Bose–Hubbard model on the hexagonal diamond lattice at filling 1

Each site of the infinite hexagonal diamond lattice (puckered honeycomb layers, joined by axial bonds) holds any number of bosons, n = b†b. A site has 3 layer bonds and 1 axial bond.
H = −Σ_layer K_ij − ¼ Σ_axial K_ij + Σ u_i, with K_ij = b_i†b_j + h.c. and u = 10n(n − 1).
Bound e, the lowest energy per site at mean density ⟨n⟩ = 1.

Bounds and percentage ranges are rounded outwards (lower ends down, upper ends up). Gaps and other percentages come from the printed numbers.

Anderson's bound writes H as a sum of overlapping cluster Hamiltonians h, each at least its lowest level. A chemical potential handles the density: replacing u by v = u − 1.4n shifts e by −1.4. Each h conserves N = Σ n, so small N can be diagonalized (levels at or near the minimum are rounded down, to certified floors). For the tail of large N, h is bounded by a sum of one-site floors, since ±K_ij ≤ n_i + n_j.
A layer bond has h = −K₁₂ + (4/13)(v₁ + v₂). On |1, 1⟩, |2, 0⟩ (symmetrized) it is [−56/65, −2; −2, 344/65]. For N = 0…2 the lowest levels are 0, −1.431, −1.4545. For whole n the floor is (40/13)n² − (293/65)n ≥ 5n − 436/65 on each end, so h ≥ 5N − 872/65, which is at least 1.5846 from N = 3 on.
An axial bond has 1/4 times the h of a layer bond.
So e ≥ 1.4 + 3/2 × (−1.4545) + 1/2 × (−0.3637) ≥ −0.964.

Trial states bound e from above. The best Gutzwiller product of one-site states that was found has n = 1. On-site energy 0 and hopping 0 give e ≤ 0.000. Products of clusters of 2 sites, holding 1/3 of the layer bonds, give −0.099. Those of 4 sites, holding 1/2 of the layer bonds, give −0.149. A pair gas starts from n = 1 everywhere, with energy 0. Exciting a bond to (|2, 0⟩ + |0, 2⟩)/√2 costs Δ = 20, with matrix element τ = 2 and 1/2 on layer and axial bonds. Let ψ be the square root of a distribution that excites disjoint bonds with weight y² each, y = 0.095 and 0.024. As ψ ≥ 0 and no off-diagonal element of H is positive, other hops can be dropped, and a bond that is excited with probability w adds at most w(Δ − 2τ/y). The monomer–dimer recursion gives w ≥ 0.008628 and 0.0005462. With 3/2 and 1/2 bonds per site that adds at most −0.292, so e ≤ −0.292.

In the table, a cluster's bonds first have equal weights within a class, each with its share of its ends. Then each u, n and bond gets its own weight. The chemical potential is optimized for every entry. Sectors up to the listed N are certified one by one, on symmetric states, which hold the lowest level by Perron–Frobenius. A star is all the bonds at one site. A double star is a bond and every bond that touches it. An asterisk means that the tail's floor is reached, so a higher N could do better. Gaps from the reweighted bounds to −0.292 are relative to T = 0.556, the size of the retained hopping energy in the pair gas.
clusters | sites | N ≤ | states in the largest sector | e ≥ (equal) | e ≥ (reweighted) | gap | seconds
bonds | 2, 2 | 24 | 13 | −0.964 | −0.964 | 121% | 0.2
stars | 5 | 19 | 1914 | −0.496 | −0.423 | 24% | 2
hexagons | 6, 6 | 11 | 1120 | −0.543 | −0.528 | 42% | 0.8
double stars | 8, 8 | 17 | 58773 | −0.470 | −0.375* | 15% | 69

For the double stars, leaving the weights of n, of u or of the bonds unoptimized gives −0.424, −0.461 or −0.413. With all weights free, also making equivalent sites agree on every P(n) up to n = 4 gives −0.370. Thus −0.370 ≤ e ≤ −0.292, and the Gutzwiller bound is too high by 52% to 67% of T.

With the hopping scaled by s, using reweighted stars:
s | e ≥ | Gutzwiller e ≤ | its largest |⟨b⟩|
1/4 | −0.021 | 0.000 | 0
1/2 | −0.091 | 0.000 | 0
3/4 | −0.221 | 0.000 | 0
5/4 | −0.706 (limited by the tail) | −0.081 | 0.49
3/2 | −1.072 (limited by the tail) | −0.359 | 0.65
2 | −2.023 (limited by the tail) | −1.236 | 0.79
As e is concave in s, the true hopping energy at s = 1 is at least (−1.072 + 0.292)/0.5 = −1.56 and at most (−0.292 + 0.091)/0.5 = −0.402.